Contact forces on a line: energy bounds for AAB, ABB and AABB with masses 2 : 1

Particles on a continuous line, at zero total momentum, have H = Σpᵢ²/2mᵢ − Σgᵢⱼ δ(xᵢ − xⱼ), with ħ = 1, masses m_A = 2 and m_B = 1, and couplings g_AA = 3, g_AB = 2 and g_BB = 2. Like particles are bosons. Bound the bottom E of the spectrum of AAB, ABB and AABB, and test its stability.

Bounds given as decimals are rounded outwards (lower ones down, upper ones up), and decimal values of ε down. Percentages come from the printed numbers.

Pairs. If the kinetic energy is shared out as Σaᵢⱼpᵢⱼ², with pᵢⱼ conjugate to xᵢ − xⱼ, each attractive pair contributes at least −g²/4a. With μ the reduced mass, the naive a = 1/[2μ(N − 1)], for N particles, drops the pairs' overall motion, and Hall and Post's a = (mᵢ + mⱼ)/(2μΣm) does not. Their optimized version also mixes spectators' momenta into each pᵢⱼ (particles are numbered alphabetically). Percentages are gaps to the best upper bound, relative to its size.
For AAB, the attractive pairs AA and AB get a = (1/4, 3/8) and E ≥ −9 + 2 × (−8/3) = −43/3 (58%), or a = (2/5, 9/20) and E ≥ −45/8 + 2 × (−20/9) = −725/72 (11%). With p₁₂ = (p₁ − p₂)/2 and p₁₃ = (p₁ − p₃)/2 + (1/4)p₂, the shares can be a = (0.44897, 0.40816), rounded down, and E ≥ −9.912 (9.5%).
For ABB, the attractive pairs AB and BB get a = (3/8, 1/2) and E ≥ 2 × (−8/3) − 2 = −22/3 (50%), or a = (9/16, 1/2) and E ≥ 2 × (−16/9) − 2 = −50/9 (14%). With p₁₂ = (p₁ − p₂)/2 + (1/8)p₃ and p₂₃ = (p₂ − p₃)/2, the shares can be a = (0.5289, 0.5867), rounded down, and E ≥ −5.486 (12%).
For AABB, the attractive pairs AA, AB and BB get a = (1/6, 1/4, 1/3) and E ≥ −27/2 + 4 × (−4) − 3 = −65/2 (90%), or a = (1/3, 3/8, 1/3) and E ≥ −27/4 + 4 × (−8/3) − 3 = −245/12 (20%). With p₁₂ = (p₁ − p₂)/2, p₁₃ = (p₁ − p₃)/2 + (2/9)p₂ + (1/6)p₄ and p₃₄ = (p₃ − p₄)/2, the shares can be a = (0.3961, 0.3365, 0.4016), rounded down, and E ≥ −20.06 (18%).

Orderings. Cut space into the orderings of the particles, and split each contact's g into shares y and y′ for the two orderings that meet there. In one ordering, give the particles numbers u that step up by y from left to right. Completing the squares |∂ᵢΨ + 2mᵢuᵢΨ|², with Σmu shifted to 0, absorbs those shares and leaves the energy ε = −2[Σmu² − (Σmu)²/Σm], so E ≥ min ε. One choice is y = g/2. Another is Barta's, 2mᵢuᵢ = −∂ᵢ ln ψ for ψ = exp(−Σκᵢⱼ|xᵢ − xⱼ|) with κ = μg, and then ε is ψ's local energy. Mirror images are counted together.
For AAB, κ = 3 (AA) and 4/3 (AB).
ordering | ε for y = g/2 | 2mu from ψ | its ε
AAB | −47/5 | −13/3, 5/3, 8/3 | −161/18
ABA | −8 | −13/3, 0, 13/3 | −169/18
Halving is limited by AAB, where u = (0, 3/2, 5/2) and E ≥ −2[43/4 − (11/2)²/5] = −47/5 (3.9%). Barta's choice is limited by ABA, and gives E ≥ −169/18 (3.7%).
For ABB, κ = 4/3 (AB) and 1 (BB).
ordering | ε for y = g/2 | 2mu from ψ | its ε
ABB | −11/2 | −8/3, 1/3, 7/3 | −41/9
BAB | −4 | −7/3, 0, 7/3 | −49/9
Halving is limited by ABB, where u = (0, 1, 2) and E ≥ −2[5 − 3²/4] = −11/2 (13%). Barta's choice is limited by BAB, and gives E ≥ −49/9 (11%).
For AABB, κ = 3 (AA), 4/3 (AB) and 1 (BB).
ordering | ε for y = g/2 | 2mu from ψ | its ε
AABB | −19 | −17/3, 1/3, 5/3, 11/3 | −97/6
ABAB | −44/3 | −17/3, −1, 3, 11/3 | −35/2
ABBA | −19 | −17/3, −1, 1, 17/3 | −307/18
BAAB | −67/4 | −11/3, −3, 3, 11/3 | −323/18
Halving is limited by AABB, where u = (0, 3/2, 5/2, 7/2) and E ≥ −2[23 − 9²/6] = −19 (11%). Barta's choice is limited by BAAB, and gives E ≥ −323/18 (5.1%).

Best shares. Maximizing min ε, with y + y′ ≥ g at each contact, is a convex problem, whose solution is rounded here. The last column compares its multipliers with the orderings' probabilities in the best one-term trial state, each rounded so that they add up to 1. For AAB:
ordering | y | ε | probability
AAB | 1.5, 0.936 | −9.049 | 0.759 / 0.761
ABA | 1.064, 1.064 | −9.057 | 0.241 / 0.239
So E ≥ −9.057, and with six decimals in y, E ≥ −9.05024 (0.0069%, 0.04 s).
For ABB:
ordering | y | ε | probability
ABB | 0.894, 1 | −4.887 | 0.613 / 0.630
BAB | 1.106, 1.106 | −4.893 | 0.387 / 0.370
So E ≥ −4.893, and with six decimals in y, E ≥ −4.8890 (0.11%, <0.01 s).
For AABB:
ordering | y | ε | probability
AABB | 1.5, 0.833, 1 | −17.08 | 0.357 / 0.367
ABAB | 0.977, 1.167, 1.082 | −17.08 | 0.304 / 0.300
ABBA | 0.918, 1, 0.918 | −17.09 | 0.097 / 0.095
BAAB | 1.023, 1.5, 1.023 | −17.08 | 0.242 / 0.238
So E ≥ −17.09, and with six decimals in y, E ≥ −17.0751 (0.032%, 0.02 s).

Upper bounds. The state exp(−Σ c × gap between neighbours) is continuous if each rate c depends only on the two groups that the gap separates, and an ordering then has weight Π1/c, as does its mirror image.
For AAB, ψ has c = 13/3 (A|AB) and 8/3 (B|AA), and the weighted mean of its ε gives E ≤ −9.049. Rates (4.3, 2.7) give −9.04902, and a sum of six such terms gives −9.04962 (0.06 s).
For ABB, ψ has c = 8/3 (A|BB) and 7/3 (B|AB), and the weighted mean of its ε gives E ≤ −161/33. Rates (2.7, 2.3) give −4.8819, and a sum of six such terms gives −4.8838 (0.2 s).
For AABB, ψ has c = 17/3 (A|ABB), 11/3 (B|AAB), 16/3 (AA|BB) and 20/3 (AB|AB), and the weighted mean of its ε gives E ≤ −17.06. Rates (5.7, 3.6, 5.4, 6.6) give −17.0655, and a sum of six such terms gives −17.0696 (0.9 s).

Result. The same method bounds the fragments, whose energies are the break-up thresholds. For AAB, −9.05024 ≤ E ≤ −9.04962. The thresholds obey E(AA) ≥ −9/2 and E(AB) ≥ −4/3, so AAB is stable by at least 4.5. For ABB, −4.8890 ≤ E ≤ −4.8838. The thresholds obey E(AB) ≥ −4/3 and E(BB) ≥ −1, so ABB is stable by at least 3.5. For AABB, −17.0751 ≤ E ≤ −17.0696. The thresholds obey E(AAB) ≥ −9.0503, E(BB) + E(AA) ≥ −5.5000, E(ABB) ≥ −4.8890 and E(AB) + E(AB) ≥ −2.6667, so AABB is stable by at least 8.0.